Consistent marginals for a spin-½ chain with XXZ, ZXX and XX terms

Each site n ∈ ℤ has a spin ½, with Pauli matrices Xₙ, Yₙ, Zₙ, and

H = Σₙ [−XₙXₙ₊₁Zₙ₊₂ − ZₙXₙ₊₁Xₙ₊₂ − 1.5 XₙXₙ₊₁].

Bound the ground-state energy per site, e, by requiring a cluster's density matrix to look translation invariant.

Gaps and percentages come from the printed, rounded numbers.

On sites 1, 2, 3, sharing each term equally among its copies gives

K = −X₁X₂Z₃ − Z₁X₂X₃ − (3/4) (X₁X₂ + X₂X₃),

whose translates add up to H. The sectors of K begin at −2.5 for even parity of the number of steps down from all spins up and −2.5 for odd. So e ≥ −2.5 (bounds are verified and rounded outwards). Averaged over translations, the true state has the same reduced density matrix (marginal) on sites 1, 2 and on 2, 3, and minimizing ⟨K⟩ under that condition raises the bound to −2.369. To see what matters, each row below requires one more operator to have the same mean on all its copies in the cluster. Each was picked for its gain and simplicity, from up to 13 tried at that step.

operator | copies' means in the previous optimal density matrix | e ≥ | part of the full gain so far
Zₙ | 0.48, 0.00, 0.48 | −2.369 | 100%

The multipliers of these conditions add terms that cancel between translates. Rounded, they give the certificate

K′ = −X₁X₂Z₃ − Z₁X₂X₃ − 0.75 X₁X₂ − 0.75 X₂X₃ + 0.25 Z₁ − 0.5 Z₂ + 0.25 Z₃.

On ↑↑↓, ↑↓↑, ↓↑↑, ↓↓↓ the matrix is [[−0.5, −1.75, 0, 0.25], [−1.75, 1, −1.75, 0], [0, −1.75, −0.5, 0.25], [0.25, 0, 0.25, 0]]. The sectors of K′ begin at −2.282 for even parity and −2.3702 for odd. The lowest is a root of 8λ³ − 4λ² − 54λ + 1. So e ≥ −2.371. The last row's −2.369 uses the multipliers before rounding, in a separate certificate.

On sites 1…4, equal shares give −2.1181, and equal marginals on 1, 2, 3 and on 2, 3, 4 give −2.0616.

operator | copies' means in the previous optimal density matrix | e ≥ | part of the full gain so far
XₙXₙ₊₁ | 0.65, 0.85, 0.65 | −2.0616 | 100%

Rounded, the multipliers of these conditions give

K″ = −0.5 X₁X₂Z₃ − 0.5 X₂X₃Z₄ − 0.5 Z₁X₂X₃ − 0.5 Z₂X₃X₄ − 0.75 X₁X₂ − 0.75 X₃X₄.

The sectors of K″ begin at −√17/2 ≈ −2.0616 for even parity and −√17/2 ≈ −2.0616 for odd. So e ≥ −2.0616.

Matrix-product states of bond dimension χ give e ≤ −1.969 (χ = 2), −1.98203 (χ = 4) and −1.98206 (χ = 8 to 32). The best product state found has −1.93366, so the correlation energy is about 0.04840. The table's three lower bounds impose no condition, equal means for the terms of H, and equal marginals. The gap from the third to −1.98206 is given relative to the correlation energy.

cluster | states | no condition | terms of H | marginals | gap | time
1, 2, 3 | 8 | −2.5 | −2.5 | −2.369 | 799% | 0.4 s
1…4 | 16 | −2.1181 | −2.0616 | −2.0616 | 164% | 0.03 s
1…5 | 32 | −2.057 | −2.032 | −1.9878 | 12% | 0.04 s
1…6 | 64 | −2.045 | −1.998 | −1.9835 | 3.0% | 0.07 s
1…7 | 128 | −2.030 | −1.9890 | −1.98297 | 1.9% | 0.5 s

Hence −1.98297 ≤ e ≤ −1.98206. The lower bound comes from the marginals on sites 1…7, by a separate certificate that is not printed. On sites 1…7, operators outside H close 87% of the gap left at −1.9890.

uncertified mean | optimum on 3 spins | on 7 | trial state
XₙXₙ₊₁Zₙ₊₂ | 0.796 | 0.382 | 0.380
ZₙXₙ₊₁Xₙ₊₂ | 0.796 | 0.382 | 0.380
XₙXₙ₊₁ | 0.518 | 0.812 | 0.814
Zₙ | 0.314 | 0.377 | 0.377

The optimum has entropy under 0.01 bits on sites 1, 2, 3 but 0.93 on 1, 2, a drop that no translation-invariant state can have. On 1…7 the drop is 0.89 bits.

With coefficient g on O = XₙXₙ₊₁, equal marginals within sites 1…6 and freshly optimized trial states with χ ≤ 16 give:

g | e ≥ | e ≤ | product state | gap | ⟨O⟩ at the optimum | in the trial state
−0.375 | −1.228 | −1.173 | −1.032 | 39% | 0.393 | 0.578
−0.75 | −1.428 | −1.413 | −1.317 | 16% | 0.640 | 0.689
−1.5 | −1.9835 | −1.98206 | −1.93366 | 3.0% | 0.810 | 0.814
−2.25 | −2.62082 | −2.62038 | −2.59424 | 1.7% | 0.881 | 0.881
−3 | −3.29738 | −3.29720 | −3.28211 | 1.2% | 0.920 | 0.920